Intermediate Hamiltonians for a sum of inverse powers

In the continuum in three dimensions, H = −∇² + V(r) (ħ = 1, mass ½), with V(r) = −4/r + 2/r^(3/2). Bound the lowest level E with ℓ = 0 and with ℓ = 1, by splitting off a solvable Coulomb Hamiltonian H₀ and projecting the rest on N functions. Errors, in brackets, are relative to the binding energy.

Bounds are rounded outwards (lower ones down, upper ones up), and the Sturmians' κ and Z in the safe direction. Errors come from the printed numbers.

Write H = H₀ + W with W > 0. By Cauchy–Schwarz, W ≥ Σ|i⟩(B⁻¹)ᵢⱼ⟨j| for any N functions, where Bᵢⱼ = ⟨i|1/W|j⟩. Bazley takes H₀'s lowest eigenstates, so the levels are bounded below by those of an N×N matrix, but capped at the first level of H₀ that is left out. Ritz's upper bound uses ⟨i|W|j⟩ in place of B⁻¹. Integrals and eigenvalues are enclosed in interval arithmetic, and errors are measured from the middle of a validated node count's interval. The tables give that matrix's lowest eigenvalue, the cap, and the resulting bounds.

For ℓ = 0, −0.927057 < E < −0.927056, and the next level is between −0.3880 and −0.3879. The base potential −4/r leaves W = 2/r^(3/2). H₀'s levels begin −4, −1 and −4/9, and its first two reduced radial functions are r e^(−2r) and (1 − r)r e^(−r). In the first, ⟨1/W⟩ = 105√π/512 ≈ 0.3634915, whose inverse 2.75110 replaces ⟨W⟩ = 4√π ≈ 7.08982. For N = 2, with normalized functions, B ≈ [[0.363492, −0.234500], [−0.234500, 2.76304]] and B⁻¹ ≈ [[2.91045, 0.247010], [0.247010, 0.382884]].
N | matrix's lowest | cap | lower | Ritz | lower, next level
1 | −1.2489 | −1 | −1.249 (35%) | 3.09 (433%) | −1.000 (158%)
2 | −1.1951 | −4/9 | −1.196 (29%) | −0.848 (8.5%) | −0.512 (32%)
3 | −1.1836 | −1/4 | −1.184 (28%) | −0.850 (8.3%) | −0.493 (27%)
4 | −1.1790 | −0.16 | −1.179 (27%) | −0.851 (8.2%) | −0.488 (26%)
6 | −1.1753 | −4/49 | −1.176 (27%) | −0.852 (8.1%) | −0.484 (25%)

The deeper base −13/r, tuned for N = 6, has the levels −42.25, −169/16 and −169/36. In its lowest state, ⟨1/W⟩ ≈ 0.01788954, whose inverse 55.8986 replaces ⟨W⟩ = 6.5(9 + √13 √π) ≈ 100.039. For N = 2, with normalized functions, B ≈ [[0.01788954, −0.007874984], [−0.007874984, 0.08381560]] and B⁻¹ ≈ [[58.3103, 5.47860], [5.47860, 12.4457]].
N | matrix's lowest | cap | lower | Ritz | lower, next level
1 | 13.65 | −169/16 | −10.57 (1040%) | 57.8 (6330%) | −10.6 (2630%)
2 | 0.0128 | −169/36 | −4.70 (407%) | 0.76 (182%) | −4.70 (1110%)
3 | −0.8874 | −169/64 | −2.65 (186%) | −0.831 (10%) | −2.65 (583%)
4 | −0.93537 | −1.69 | −1.690 (82%) | −0.9192 (0.85%) | −1.69 (336%)
6 | −0.93581 | −169/196 | −0.9359 (0.95%) | −0.9205 (0.71%) | −0.863 (122%)
The cap sets the lower bound on E at N = 1, 2, 3 and 4.

Bound Coulomb states are not complete, but the Sturmians Sₙ, which are r e^(−κr) times Laguerre polynomials orthonormal in the weight 1/r, are. With a base −Z/r, they make H₀ + κ² diagonal, with entries 2κ(n + 1) − Z for n = 0, 1, …. Projecting W on Sₙ/r then proves E ≥ −κ² if that diagonal plus B⁻¹ is positive, and no omitted entry is negative. Any Z ≥ 4 keeps W positive, and Z is taken about as large as the omitted entries allow. The Ritz column uses its own κ, at which −κ² is its result. For N = 1, κ = 1 and Z = 4 give the entries −2 and 0, and B⁻¹ ≈ 2.12769 lifts the first to 0.13. For N = 2, κ = 0.96346 and Z = 5.7 give the entries −3.77308, −1.84616 and 0.08076. Then B ≈ [[0.25528854, −0.049303108], [−0.049303108, 0.29223239]], and the sum [[0.275986, 0.683126], [0.683126, 1.69103]] has determinant 0.000039.
N | κ | Z | lower | Sturmian Ritz | time
1 | 1 | 4 | −1.000 (7.9%) | −0.715 (23%) | 20 ms
2 | 0.96346 | 5.7 | −0.9283 (0.13%) | −0.9231 (0.43%) | 0.1 s
3 | 0.96312 | 7.7 | −0.92761 (0.060%) | −0.9254 (0.18%) | 0.2 s
4 | 0.963 | 9.6 | −0.92737 (0.034%) | −0.92619 (0.093%) | 0.3 s
6 | 0.962914 | 13.4 | −0.92721 (0.017%) | −0.92669 (0.040%) | 0.5 s
From below, two Sturmians beat the best result with six bound states.

For ℓ = 1, −0.48094709 < E < −0.48094708, and the next level is between −0.2527 and −0.2526. With the base −4/r, H₀'s levels begin −1, −4/9 and −1/4, and its first two reduced radial functions are r²e^(−r) and (1 − r/3)r²e^(−2r/3). In the first, ⟨1/W⟩ = 3465√2 √π/4096 ≈ 2.120475, whose inverse 0.471592 replaces ⟨W⟩ = 5√2 √π/16 ≈ 0.783321. For N = 2, with normalized functions, B ≈ [[2.120475, −1.233073], [−1.233073, 8.278069]] and B⁻¹ ≈ [[0.516315, 0.0769086], [0.0769086, 0.132257]].
N | matrix's lowest | cap | lower | Ritz | lower, next level
1 | −0.5284 | −4/9 | −0.529 (10%) | −0.216 (55%) | −0.445 (76%)
2 | −0.5131 | −1/4 | −0.514 (6.9%) | −0.461 (4.1%) | −0.283 (12%)
3 | −0.5094 | −0.16 | −0.510 (6.0%) | −0.465 (3.3%) | −0.275 (8.8%)
4 | −0.5078 | −1/9 | −0.508 (5.6%) | −0.467 (2.9%) | −0.273 (8.1%)
6 | −0.5064 | −1/16 | −0.507 (5.4%) | −0.468 (2.7%) | −0.271 (7.3%)

The deeper base −11/r, tuned for N = 6, has the levels −7.5625, −121/36 and −121/64. In its lowest state, ⟨1/W⟩ ≈ 0.10074738, whose inverse 9.92582 replaces ⟨W⟩ ≈ 13.1972. For N = 2, with normalized functions, B ≈ [[0.1007474, −0.04012700], [−0.04012700, 0.2742995]] and B⁻¹ ≈ [[10.5399, 1.54188], [1.54188, 3.87121]].
N | matrix's lowest | cap | lower | Ritz | lower, next level
1 | 2.363 | −121/36 | −3.37 (601%) | 5.64 (1270%) | −3.37 (1230%)
2 | −0.2309 | −121/64 | −1.90 (295%) | −0.090 (81%) | −1.90 (652%)
3 | −0.4661 | −1.21 | −1.210 (152%) | −0.455 (5.4%) | −1.210 (379%)
4 | −0.48093946 | −121/144 | −0.841 (75%) | −0.48041 (0.11%) | −0.841 (233%)
6 | −0.481095 | −121/256 | −0.48110 (0.032%) | −0.48078 (0.035%) | −0.473 (87%)
The cap sets the lower bound on E at N = 1, 2, 3 and 4.

With Sturmians, the entries are 2κ(n + 2) − Z. For N = 1, κ = 0.69389 and Z = 4.16 give the entries −1.38444 and 0.00334, and B⁻¹ ≈ 1.3844442 lifts the first to 4.2×10⁻⁶. For N = 2, κ = 0.693557 and Z = 5.5 give the entries −2.725772, −1.338658 and 0.048456. Then B ≈ [[0.362345226, −0.0406434734], [−0.0406434734, 0.381800843]], and the sum [[0.06737861, 0.2973365], [0.2973365, 1.312161]] has determinant 2.6×10⁻⁶.
N | κ | Z | lower | Sturmian Ritz | time
1 | 0.69389 | 4.16 | −0.48149 (0.11%) | −0.458 (4.8%) | 50 ms
2 | 0.693557 | 5.5 | −0.481022 (0.016%) | −0.48045 (0.10%) | 0.1 s
3 | 0.693518 | 6.9 | −0.480968 (0.0043%) | −0.48084 (0.022%) | 0.2 s
4 | 0.6935087 | 8.3 | −0.4809544 (0.0015%) | −0.480910 (0.0077%) | 0.3 s
6 | 0.6935048 | 11 | −0.4809490 (0.00040%) | −0.4809390 (0.0017%) | 0.5 s
From below, two Sturmians beat the best result with six bound states.